Spectral gap of a quantum graph with twelve vertices and 19 wires

The wires are AB, AC, AG, BH, BI, CD, CE, DG, DJ, DK, EF, EG, EH, FI, FL, HI, HJ, HK, JK of length 1. The Hamiltonian is −d²/dx², with ψ continuous and outgoing slopes that add up to zero at each vertex, so λ₁ = 0. Bound the gap λ₂. How far does it rise when two vertices are merged?

Bounds are rounded outwards (lower ones down, upper ones up). Percentages and ratios come from the printed bounds.

Cutting FL disconnects the graph, so rearrangement compares it only with an interval of the same length 19 (Nicaise): λ₂ ≥ π²/361 ≥ 0.0273.

From above, take ψ linear on each wire, with A = −1, B = 1, C = −2, D = −4, E = 1, F = 7, G = −2, H = 0, I = 4, J = −4, K = −4, L = 10.

wire | ℓ | ∫ψ′² | ∫ψ | ∫ψ²
AB | 1 | 4 | 0 | 1/3
AC | 1 | 1 | −3/2 | 7/3
AG | 1 | 1 | −3/2 | 7/3
BH | 1 | 1 | 1/2 | 1/3
BI | 1 | 9 | 5/2 | 7
CD | 1 | 4 | −3 | 28/3
CE | 1 | 9 | −1/2 | 1
DG | 1 | 4 | −3 | 28/3
DJ | 1 | 0 | −4 | 16
DK | 1 | 0 | −4 | 16
EF | 1 | 36 | 4 | 19
EG | 1 | 9 | −1/2 | 1
EH | 1 | 1 | 1/2 | 1/3
FI | 1 | 9 | 11/2 | 31
FL | 1 | 9 | 17/2 | 73
HI | 1 | 16 | 2 | 16/3
HJ | 1 | 16 | −2 | 16/3
HK | 1 | 16 | −2 | 16/3
JK | 1 | 0 | −4 | 16
all | 19 | 145 | −5/2 | 661/3

With its mean removed, λ₂ ≤ 145/(661/3 − (−5/2)²/19) = 33060/50161 ≤ 0.6591.

On all such functions, ∫ψ′² − 0.63∫ψ² has the diagonal (2.37, 2.37, 2.37, 3.16, 3.16, 2.37, 2.37, 3.95, 2.37, 2.37, 2.37, 0.79) and the off-diagonals −1.105 for ℓ = 1. Of its pivots 2.37, 1.85, 1.71, 2.45, 2.24, 1.82, −1.76, 4.67, 1.83, 2.24, 1.57, 0.042, one is negative, so these functions' gap exceeds 0.63. The rest of a general ψ vanishes at the vertices, adds its energy without a cross term, and costs at least π². By Cauchy–Schwarz, 1/λ₂ ≤ 1/0.63 + 1/π², so λ₂ ≥ 0.5921. Dividing the wires into equal elements, the same two arguments give:

length | nodes | lower | upper | width/upper | time
1 | 12 | 0.611 | 0.652 | 6.3% | 1 ms
1/2 | 31 | 0.6173 | 0.6272 | 1.6% | 2 ms
1/4 | 69 | 0.6187 | 0.6212 | 0.40% | 5 ms
1/8 | 145 | 0.61902 | 0.61964 | 0.10% | 10 ms

On a wire of length ℓ, a solution of energy k² is fixed by its end values, which allows an exact count. The number of levels below k² is Σ⌊kℓ/π⌋ plus the number of negative Gaussian pivots of the vertex matrix with diagonal Σ cot kℓ and off-diagonals −1/sin kℓ.

Here every kℓ is below π, so only the pivots count.

k | pivots, A to L | count
0.78685 | 2.99, 2.32, 2.13, 3.05, 2.77, 2.27, −2.68, 5.71, 2.16, 2.80, 1.87, 1.3×10⁻⁵ | 1
0.78686 | 2.99, 2.32, 2.13, 3.05, 2.77, 2.27, −2.68, 5.71, 2.16, 2.80, 1.87, −3.2×10⁻⁵ | 2

The count alone gives 0.619132 ≤ λ₂ ≤ 0.619149, and its lower bound is 23 times the first one.

Merging is one constraint, so the new gap lies between λ₂ and λ₃. The same count gives λ₃ ≤ 0.9406, and is repeated for eight of the 66 pairs, starting where the trial ψ differs most.

merged | trial ψ at its vertices | new λ₂ ≥ | new λ₂ ≤ | change of midpoint
D with L | −4, 10 | 0.93602 | 0.93603 | +51%
H with L | 0, 10 | 0.81997 | 0.81998 | +32%
F with H | 7, 0 | 0.83383 | 0.83384 | +35%
B with K | 1, −4 | 0.68473 | 0.68474 | +11%
A with J | −1, −4 | 0.63311 | 0.63312 | +2.3%
F with L | 7, 10 | 0.65221 | 0.65222 | +5.3%
G with J | −2, −4 | 0.62852 | 0.62853 | +1.5%
D with J | −4, −4 | 0.61922 | 0.61923 | +0.01%

Among these, the largest rise is 51%, for D with L.